Consistent marginals for the spin-1 Ising bond-alternating chain with a field along z

Each cell n ∈ ℤ has spins aₙ and bₙ of length 1 (ħ = 1), and

H = Σₙ [aˣₙbˣₙ + 0.5 bˣₙaˣₙ₊₁ − aᶻₙ − bᶻₙ].

Bound the ground-state energy per cell, e, by requiring a cluster's density matrix to look translation invariant.

Gaps and percentages come from the printed, rounded numbers, unless stated otherwise.

On the consecutive sites a₁, b₁, a₂, sharing each term equally among its copies gives

K = aˣ₁bˣ₁ + (1/2) bˣ₁aˣ₂ − (1/2) (aᶻ₁ + aᶻ₂) − bᶻ₁,

whose translates add up to H. The sectors of K begin at −2.28124 for even parity of the number of steps down from all spins up and −2.135 for odd. So e ≥ −2.2813 (bounds are verified and rounded outwards). Averaged over translations, the true state has the same reduced density matrix (marginal) on a₁ and a₂, and minimizing ⟨K⟩ under that condition raises the bound to −2.2623. To see what matters, each row below requires one more operator to have the same mean on all its copies in the cluster. Each was picked for its gain and simplicity, from up to 13 tried at that step.

operator | copies' means in the previous optimal density matrix | e ≥ | part of the full gain so far
aᶻₙ | 0.75, 0.89 | −2.2640 | 91%
(aˣₙ)² | 0.685, 0.710 | −2.2623 | 100%

The multipliers of these conditions add terms that cancel between translates. Rounded, they give the certificate

K′ = aˣ₁bˣ₁ + 0.5 bˣ₁aˣ₂ − 0.9 aᶻ₁ − 0.1 aᶻ₂ − bᶻ₁ − 0.15 (aˣ₁)² + 0.15 (aˣ₂)².

The sectors of K′ begin at −2.2625 for even parity and −2.206 for odd. So e ≥ −2.2625. The last row's −2.2623 uses the multipliers before rounding, in a separate certificate.

On a₁…b₂, equal shares give −2.2691, and equal marginals on a₁b₁ and a₂b₂ give −2.2367.

operator | copies' means in the previous optimal density matrix | e ≥ | part of the full gain so far | lost if only this row is dropped (from unrounded values)
aᶻₙ(bˣₙ)² | 0.61, 0.43 | −2.2545 | 45% | 2%
(bᶻₙ)² | 0.801, 0.879 | −2.2474 | 67% | under 0.1%
aᶻₙ | 0.845, 0.767 | −2.2404 | 89% | 26%
bᶻₙ | 0.778, 0.797 | −2.2383 | 95% | 8%
(aˣₙ)² | 0.720, 0.692 | −2.2368 | 99.7% | 5%

Rounded, the multipliers of these conditions give

K″ = 0.5 aˣ₁bˣ₁ + 0.5 aˣ₂bˣ₂ + 0.5 bˣ₁aˣ₂ − 0.1 aᶻ₁ − 0.9 aᶻ₂ − 0.8 bᶻ₁ − 0.2 bᶻ₂ − 0.1 aᶻ₁(bˣ₁)² + 0.1 aᶻ₂(bˣ₂)² + 0.1 (aˣ₁)² − 0.1 (aˣ₂)².

The multiplier of (bᶻₙ)² rounds to zero. The sectors of K″ begin at −2.23692 for even parity and −2.187 for odd. So e ≥ −2.2370. The last row's −2.2368 uses the multipliers before rounding, and the full −2.2367 uses all the conditions, in separate certificates.

Matrix-product states of bond dimension χ give e ≤ −2.206 (χ = 2) and −2.210 (χ = 4 to 32). The best product state found has −2.1667, so the correlation energy is about 0.0433. The table's three lower bounds impose no condition, equal means for the terms of H, and equal marginals. The gap from the third to −2.210 is given relative to the correlation energy.

best cluster tried of each length | states | no condition | terms of H | marginals | gap | time
a₁b₁a₂ | 27 | −2.2813 | −2.2640 | −2.2623 | 121% | 0.4 s
a₁…b₂ | 81 | −2.2691 | −2.240 | −2.2367 | 62% | 0.06 s
a₁…a₃ | 243 | −2.262 | −2.228 | −2.226 | 37% | 0.4 s

Hence −2.226 ≤ e ≤ −2.210. The lower bound comes from the marginals on a₁…a₃, by a separate certificate that is not printed. On a₁…a₃, operators outside H close 11% of the gap left at −2.228.

uncertified mean | optimum on 3 spins | on 5 | trial state
aˣₙbˣₙ | −0.447 | −0.451 | −0.428
bˣₙaˣₙ₊₁ | −0.447 | −0.399 | −0.351
aᶻₙ | 0.817 | 0.790 | 0.804
bᶻₙ | 0.774 | 0.785 | 0.804
(aˣₙ)² | 0.691 | 0.698 | 0.686

The optimum has entropy under 0.01 bits on a₁b₁a₂ but 0.62 on a₁, a drop that no translation-invariant state can have. On a₁…a₃ the drop is 0.54 bits.

With coefficient g on O = aᶻₙ + bᶻₙ, equal marginals within a₁…a₃ and freshly optimized trial states with χ ≤ 16 give:

g | e ≥ | e ≤ | product state | gap | ⟨O⟩ at the optimum | in the trial state
−0.25 | −1.541784 | −1.541783 | −1.541667 | 0.86% | 0.335 | 0.335
−0.5 | −1.668666 | −1.668586 | −1.666667 | 4.2% | 0.684 | 0.682
−1 | −2.226 | −2.210 | −2.1667 | 37% | 1.575 | 1.607
−1.5 | −3.1189 | −3.1165 | −3.0000 | 2.1% | 1.895 | 1.903
−2 | −4.08358 | −4.08298 | −4.00000 | 0.72% | 1.952 | 1.953